Densest packings on the triangular lattice that avoid given separations

The infinite triangular lattice consists of the integer points (x, y), with metric R² = x² + xy + y². Each site has an occupation n = 0 or 1. Pairs fall into symmetry classes, and no two particles may form a pair of an excluded class.

class | R² | example | pairs per site
2 | 3 | (0,0) to (1,1) | 3
3 | 4 | (0,0) to (2,0) | 3
4 | 7 | (0,0) to (2,1) | 6
7 | 13 | (0,0) to (3,1) | 6

Bound the greatest density θ of this hard-core gas, over all configurations, when the excluded classes are {3}, {2, 3}, {2, 3, 4} or {2, 3, 4, 7}.

An inequality that holds in every state of a small cluster can be averaged over all the cluster's symmetry images. That makes it a linear constraint on θ = ⟨n⟩ in any configuration, periodic or not. Below, a, b, c, … are the values on a cluster's sites, in order, and brackets give the classes of their pairs.

Excluding {3}.
On the pair a (0,0), b (2,0) [excluded], ⟨(1−a)(1−b)⟩ = 1 − 2θ ≥ 0. Hence θ ≤ 1/2.
On the equilateral triangle a (0,0), b (2,0), c (0,2) [all pairs excluded], only one particle fits, so 1 − 3θ ≥ 0. Hence θ ≤ 1/3.
With particles only where x − y ≡ 0 mod 3 (3-site √3×√3 cell), θ = 1/3 is attained.

Excluding {2, 3}.
On the centred hexagon a (1,0), b (2,0), c (0,1), d (1,1), e (2,1), f (0,2), g (1,2) [ae, af, ag, bc, bf, bg, ce, cg, ef excluded; ab, ac, ad, bd, be, cd, cf, de, df, dg, eg, fg in a further class 1, with R² = 1], the integer N = a+b+c−d+e+f+g has ⟨N⟩ = 5θ and ⟨N²⟩ = 7θ, so (N−1)(N−2) ≥ 0 gives 1 − 4θ ≥ 0. Hence θ ≤ 1/4.
With particles only at (0,0), (1,2), (1,3), with periods (2,2), (−2,4) (12-site 2√3×2√3 cell), θ = 1/4 is attained.

Excluding {2, 3, 4}.
On a (1,−1), b (3,−1), c (0,0), d (1,0), e (2,0), f (3,0), g (0,1), k (1,1), l (2,1), m (−1,2), o (0,2), p (1,2), r (2,2), add these lines, whose means follow the arrows:
  −3(c + f + o + p) − 4(g + l) − 6(a + b) → −32θ
  3(ac + bf + go + lp) + cg + fl − 2(gk + gm + kl + lr) − 6de → 0, in class 1
  3(ap + bo) − 6mr → 0, in a further class 5, with R² = 9
Over 62 allowed states the least sum is −6, so 3 − 16θ ≥ 0. Hence θ ≤ 3/16.
With particles only at (0,0), (3,0), (3,1), with periods (4,0), (0,4) (16-site 4×4 cell), θ = 3/16 is attained.

Excluding {2, 3, 4, 7}.
On a cluster of 22 sites, optimized weights (not listed), checked on all 191 allowed states, give 13 − 102θ ≥ 0. Hence θ ≤ 13/102.
With particles only where 11x + 5y ≡ 0, 2, 5, 8, 42, 45 mod 48 (48-site cell), θ = 1/8, which is 1/408 short.

excluded classes | sites in the largest cluster that the bound uses | upper bound | packing's density | gap relative to that density
{3} | 3 | 1/3 | 1/3 | 0
{2, 3} | 7 | 1/4 | 1/4 | 0
{2, 3, 4} | 13 | 3/16 | 3/16 | 0
{2, 3, 4, 7} | 22 | 13/102 | 1/8 | 2.0%